Particular solutions in a convex hexagon

The vertices are A(0, 0), B(6, 0), C(6, 3), D(2, 4), E(1, 3) and F(0, 1), anticlockwise. Enclose the lowest eigenvalues of the continuum −∇² with hard walls.

Bounds are rounded outwards (lower ones down, upper ones up), and the relative error ε is rounded up.

In polar coordinates about a corner, with θ = 0 on the next side and continuous across the polygon, write [ν] = J_ν(1.05r) sin νθ. If ν is a multiple of 180°/angle, this vanishes on both adjacent sides. The sum u of the terms below solves −∇²u = 1.05²u exactly, and is fitted to be small on the walls. Every fit starts from an accurate finite-element estimate of the level.

corner | angle | terms | r, θ at (3, 2) | value there
A | 90° | −3.97[2] − 3.08[4] | 3.606, 33.7° | −2.0540
B | 90° | 1.59[2] − 2.59[4] | 3.606, 56.3° | 1.0620
C | 104.04° | 1.22[1.730] + 1.12[3.460] | 3.162, 32.5° | 0.7418
D | 120.96° | 0.93[1.488] − 2.5[2.976] + 3.07[4.464] | 2.236, 71.6° | 0.6671
E | 161.57° | 1.95[1.114] + 0.39[2.228] + 1.9[3.342] − 2.1[4.456] | 2.236, 90.0° | 0.7301
F | 153.43° | 0.05[1.173] − 0.01[2.346] − 1.77[3.519] | 3.162, 108.4° | −0.1538

side | u at its midpoint, corner by corner | proved bound on its size along the side
AB | −0.0443 − 0.7986 + 0.3836 + 0.4518 = −0.0075 | 0.0084
BC | −0.1324 + 1.6826 − 1.6924 + 0.1390 = −0.0032 | 0.0049
CD | 0.2356 − 0.3002 + 0.7454 − 0.6891 = −0.0083 | 0.0086
DE | −0.1840 + 0.0741 + 0.2129 − 0.0999 = 0.0031 | 0.0075
EF | −0.6097 + 0.5873 + 0.0843 − 0.0598 = 0.0021 | 0.0047
FA | 0.1843 − 0.2846 − 0.0628 + 0.1699 = 0.0068 | 0.0077

On the disc of radius 1.65 about (3, 2), the angular mean of u is 0.9932 J₀(1.05r), whose square integrates to 0.9932²π×1.65²(J₀² + J₁²), with J₀ = 0.3792 and J₁ = 0.5794 at the rim. So ‖u‖ ≥ 2.01. Then ε = (wall maximum)√area/‖u‖ ≤ 0.0086√19.5/2.01 ≤ 0.019, and Moler–Payne puts a level between 1.05²/(1 ± ε), in [1.081, 1.124]. It is λ₁, since finite elements prove λ₂ ≥ 2.11. Longer sums, with the wavenumber refitted, give:

terms | relative error ε | lower | upper | time
24 | 0.00062 | 1.0980 | 1.0994 | 0.3 s
32 | 9.9×10⁻⁵ | 1.09858 | 1.09881 | 0.3 s
40 | 1.9×10⁻⁵ | 1.098670 | 1.098713 | 0.4 s
48 | 2.9×10⁻⁶ | 1.0986881 | 1.0986945 | 0.5 s

With one corner left out and all 40 terms placed at the others, ε is 0.013 without E (ν = 1.114), 0.0075 without D (ν = 1.488), 0.0060 without F (ν = 1.173), 0.0025 without C (ν = 1.730), 3.8×10⁻⁵ without B (ν = 2) and 3.1×10⁻⁵ without A (ν = 2).

Higher levels are enclosed in the same way, and numbered by finite-element bounds on their neighbours.

level | the one before ≤ | the next ≥ | ε, 48 terms | enclosure
2 | 1.10 | 3.21 | 9.1×10⁻⁶ | 2.126815 to 2.126855
3 | 2.13 | 3.74 | 1.4×10⁻⁵ | 3.249980 to 3.250072
4 | 3.26 | 4.49 | 3.1×10⁻⁵ | 3.79283 to 3.79308